Moment hierarchy for the spin-1/2 Heisenberg model on a six-coordinated hexagonal net, J = (1, 0.2)

Spins 1/2 sit on an infinite six-coordinated hexagonal net. Its 3D cell has six sites (A1 to A6), and A2(0,1,0) is A2 shifted by (0,1,0) cells. Each cell's 18 bonds form two symmetry classes:
class 1, J₁ = 1: A1–A2, A1–A2(0,1,0), A1–A3, A1–A3(1,1,0), A2–A3, A2–A3(1,0,0), A4–A5, A4–A5(−1,0,0), A4–A6, A4–A6(−1,−1,0), A5–A6, A5–A6(0,−1,0) (making sheets)
class 2, J₂ = 0.2: A1–A4(1,1,1), A1–A5, A2–A4, A2–A6(0,−1,1), A3–A5(−1,0,1), A3–A6 (making chains)
H = Σ J Sᵢ·Sⱼ counts each bond once, with ħ = 1. Bound the ground-state energy per site, e.

Bounds and proved ranges are rounded outwards (lower ends down, upper ends up), and a tiny safety margin can shift even round values. Gaps and percentages come from the printed numbers.

Let c₁, c₂ be the means of ⟨S·S⟩ over each class. Then e = 2c₁ + 0.2 c₂. Adding angular momenta shows 4c₁ + 2c₂ ≥ −2 on a six-arm star (A1, A2, A3, A5, A2(0,1,0), A3(1,1,0), A4(1,1,1)) and 3c₁ ≥ −3/4 on a triangle (A1, A2, A3). Multiplying by 0.1 and 8/15 and summing gives e ≥ −0.6000.

Any state bounds e from above. These repeat a unit along the given cell vectors, perhaps with commuting or disjoint gates on top, so that interval arithmetic can evaluate them on the infinite lattice.
optimized unit | repeated by | e ≤
18 unentangled spins | (2,1,0) (1,2,0) (0,0,1) | −0.3 + 10⁻⁶
18 spins with 54 commuting gates exp(−iθSᶻSᶻ), one a bond, in local axes | (2,1,0) (1,2,0) (0,0,1) | −0.4138
two 12-site clusters | (2,0,0) (1,2,0) (0,0,1) | −0.3990
two 9-site clusters joined by four 3-site gates | (2,1,0) (1,2,0) (0,0,1) | −0.4262

The matrix ⟨P†Q⟩ over any list of operators is positive semidefinite in every state. A ground state averaged over symmetries keeps its energy, so entries can be equated under translations and 12 point operations, and many vanish or coincide by spin symmetries and time reversal. Optimizing over the remaining entries, or moments, is a semidefinite program, whose dual certificate is verified in interval arithmetic. The list is centred on A1, with 1 included, and reach is the sum of an operator's sites' distances from the centre, in bonds. For example, with A1, A2, A5 as sites 0 to 2, the matrix's real part, summed over components, includes
P \ Q | S₀ | S₁ | S₂ | iS₀×S₁ | iS₀×S₂
S₀ | 3/4 | c₁ | c₂ | −c₁ | −c₂
S₁ | c₁ | 3/4 | ⟨S₁·S₂⟩ | c₁ | 0
S₂ | c₂ | ⟨S₁·S₂⟩ | 3/4 | 0 | c₂
iS₀×S₁ | −c₁ | c₁ | 0 | 3/8 − (1/2)c₁ | (1/2)⟨S₁·S₂⟩
iS₀×S₂ | −c₂ | 0 | c₂ | (1/2)⟨S₁·S₂⟩ | 3/8 − (1/2)c₂

rung | operators added (how many) | moments | e ≥ | relative gap to −0.4262 | uncertified c₁, c₂ | seconds
1 | Sᵢ to reach 1 (7) | 10 | −0.9001 | 111% | −0.38, −0.75 | <0.1
2 | Sᵢ to reach 2 (29) | 67 | −0.9001 | 111% | −0.38, −0.75 | <0.1
3 | Sᵢ·Sⱼ on bonds to reach 2 (8) | 72 | −0.6060 | 42% | −0.25, −0.53 | <0.1
4 | Sᵢ×Sⱼ on bonds to reach 3 (34) | 375 | −0.5453 | 28% | −0.25, −0.23 | 0.1
5 | rank-2 SᵢSⱼ on bonds to reach 2 (8) | 375 | −0.5453 | 28% | −0.25, −0.23 | 0.1
6 | products of spins two steps apart to reach 2 (105) | 1268 | −0.5246 | 23% | −0.24, −0.20 | 1
7 | three-spin products to reach 2 (60) | 1268 | −0.5050 | 18% | −0.23, −0.19 | 2
8 | Sᵢ·Sⱼ on bonds to reach 5 (132); rank-2 SᵢSⱼ on bonds to reach 3 (34); products of spins two steps apart to reach 3 (153); three-spin products to reach 3 (164) | 4323 | −0.4922 | 15% | −0.23, −0.18 | 24
Rank 2 is the symmetric traceless part of the tensor product, and pairs two steps apart get all three products. Three-spin products live on connected triples, as Sᵢ(Sⱼ·Sₖ) and Sᵢ·(Sⱼ×Sₖ). The levels of a two-arm star require 2c₂ ≥ −1, but rungs 1, 2 and 3 have −1.50, −1.50 and −1.06. Rung 4 has −0.46.

Starting from rung 7's −0.5050, each group of operators is either dropped or extended by one shell, and the extensions' gains were used to choose rung 8:
operators | e ≥ if dropped | next reach (how many) | moments | e ≥ if extended
Sᵢ | −0.5155 | 3 (93) | 2370 | −0.5044
Sᵢ·Sⱼ on bonds | −0.5050 | 3 (34) | 1619 | −0.5044
Sᵢ×Sⱼ on bonds | −0.5164 | 4 (42) | 1546 | −0.5050
rank-2 SᵢSⱼ on bonds | −0.5050 | 3 (34) | 1619 | −0.5050
products of spins two steps apart | −0.5091 | 3 (153) | 2070 | −0.5014
three-spin products | −0.5246 | 3 (164) | 1619 | −0.4962
Dropping three-spin products costs most, 0.0196 or 25% of that rung's gap. Of the extensions that were run, that of three-spin products gains most, 0.0088 or 11% of that rung's gap. Adding Sᵢ·Sⱼ on bonds gained 0.2941 at first, but none of that is lost by dropping them now.

Rung 8 raises the −0.6000 worked out above to −0.4922, with a separate certificate that isn't printed. So −0.4922 ≤ e ≤ −0.4262, which is 0.1262 to 0.1922 below the unentangled state's −0.3. Diagonalizing 18 sites with periods (2,1,0) (1,2,0) (0,0,1) gives an uncertified −0.4743. Minimizing and maximizing a mean under rung 7 and e ≤ −0.4262 bounds it too.
symmetry-averaged mean | rung 8, uncertified | best trial state | proved range
c₁ | −0.228 | −0.199 | −0.240 to −0.173
c₂ | −0.176 | −0.144 | −0.397 to 0.179
S·S on A1–A6 (2 steps) | 0.078 | not run | ≥ −0.357
S·S on A1–A3(1,0,0) (2 steps) | 0.040 | not run | ≥ −0.253
S·S on A1–A5(0,0,1) (3 steps) | −0.041 | not run | ≥ −0.511
S·S on A1–A4(0,0,1) (3 steps) | −0.055 | not run | ≥ −0.478
S·S on A1–A1(0,0,1) (4 steps) | 0.115 | not run | not run

At other values of J₂, rung 7 and a state with commuting gates, its repeating unit and angles chosen afresh for each row, give these bounds, beside the rung's uncertified means:
J₂ | e ≥ | e ≤ | relative gap | c₁ | c₂ | S·S on A1–A6
−0.4 | −0.5337 | −0.4478 | 19% | −0.23 | 0.18 | −0.12
−0.2 | −0.5003 | −0.4109 | 22% | −0.24 | 0.15 | −0.09
0 | −0.4787 | −0.3769 | 27% | −0.24 | 0.00 | 0.00
0.4 | −0.5514 | −0.4594 | 20% | −0.22 | −0.27 | 0.10
0.6 | −0.6097 | −0.5125 | 19% | −0.21 | −0.31 | 0.11
1 | −0.7476 | −0.6358 | 18% | −0.19 | −0.37 | 0.12